A particle in a wavy disc with the harmonic 6

A hard wall follows (1.5ρ cos t, ρ sin t), with ρ = 1 − 0.02 cos 6t. Bound the lowest eigenvalue λ of the continuum −∇² inside.

Bounds, including those on the sums u and v, are rounded outwards (lower ones down, upper ones up). Percentages come from the printed bounds.

The area is 1.5003π, so Faber–Krahn gives λ ≥ 3.854. In polar coordinates, these two sums solve −∇²ψ = k²ψ exactly, for k = 2.03 and 2.06:

u = J₀(2.03r) + 0.55 J₂(2.03r) cos 2θ + 0.42 J₄(2.03r) cos 4θ − 5.2 J₆(2.03r) cos 6θ
v = J₀(2.06r) + 0.53 J₂(2.06r) cos 2θ + 0.41 J₄(2.06r) cos 4θ − 4.6 J₆(2.06r) cos 6θ

Along the part of the wall that symmetry doesn't repeat, with each term rounded to three decimals and left out if that gives zero:

t | r, θ | u on the wall | v on the wall
0° | 1.470, 0.0° | −0.255 + 0.267 + 0.055 − 0.058 = 0.009 | −0.269 + 0.258 + 0.056 − 0.055 = −0.010
7.5° | 1.472, 5.0° | −0.256 + 0.263 + 0.051 − 0.050 = 0.008 | −0.271 + 0.254 + 0.052 − 0.048 = −0.013
15° | 1.472, 10.1° | −0.256 + 0.251 + 0.042 − 0.028 = 0.009 | −0.271 + 0.242 + 0.042 − 0.027 = −0.014
22.5° | 1.458, 15.4° | −0.246 + 0.229 + 0.025 + 0.003 = 0.011 | −0.261 + 0.221 + 0.026 + 0.002 = −0.012
30° | 1.420, 21.1° | −0.218 + 0.197 + 0.005 + 0.028 = 0.012 | −0.233 + 0.190 + 0.005 + 0.027 = −0.011
37.5° | 1.356, 27.1° | −0.165 + 0.153 − 0.013 + 0.036 = 0.011 | −0.182 + 0.148 − 0.014 + 0.034 = −0.014
45° | 1.275, 33.7° | −0.091 + 0.097 − 0.024 + 0.025 = 0.007 | −0.109 + 0.094 − 0.025 + 0.024 = −0.016
52.5° | 1.193, 41.0° | −0.008 + 0.033 − 0.027 + 0.007 = 0.005 | −0.027 + 0.033 − 0.027 + 0.007 = −0.014
60° | 1.123, 49.1° | 0.067 − 0.032 − 0.022 − 0.005 = 0.008 | 0.049 − 0.032 − 0.022 − 0.005 = −0.010
67.5° | 1.072, 58.1° | 0.123 − 0.095 − 0.012 − 0.010 = 0.006 | 0.105 − 0.093 − 0.012 − 0.010 = −0.010
75° | 1.041, 68.1° | 0.159 − 0.150 + 0.001 − 0.006 = 0.004 | 0.141 − 0.147 + 0.001 − 0.005 = −0.010
82.5° | 1.025, 78.8° | 0.178 − 0.188 + 0.012 + 0.003 = 0.005 | 0.160 − 0.185 + 0.012 + 0.003 = −0.010
90° | 1.020, 90.0° | 0.183 − 0.203 + 0.016 + 0.008 = 0.004 | 0.166 − 0.199 + 0.017 + 0.007 = −0.009

A fine grid with a bound on the second derivative proves u ≥ 0.0038 and v ≤ −0.0087 on the whole wall. As v(0) = 1, a nodal domain of v lies inside, so λ ≤ 2.06² = 4.2436. If u were negative somewhere inside, that nodal domain would have the level 2.03², and so by Faber–Krahn an area of at least 1.403π. For r ≤ 0.35, |Jₘ(x)| ≤ (x/2)ᵐ/m! gives u ≥ J₀(0.7105) − 0.035 > 0. The remaining area 1.3778π is too small. So u is positive, and by Barta λ ≥ 2.03² = 4.1209. Linear programs for the coefficients, which must leave a margin for the gaps in the grid, give:

highest order | lower | upper | gap/upper | time
0 | 2.66 | 5.56 | 52% | 0.2 s
2 | 3.98 | 4.35 | 8.5% | 0.3 s
4 | 4.01 | 4.31 | 7.0% | 0.4 s
8 | 4.156 | 4.175 | 0.46% | 0.4 s
14 | 4.1648 | 4.1669 | 0.050% | 0.6 s
22 | 4.16554 | 4.16612 | 0.014% | 0.8 s

The best lower bound, 4.16554, beats Faber–Krahn by 8.1%.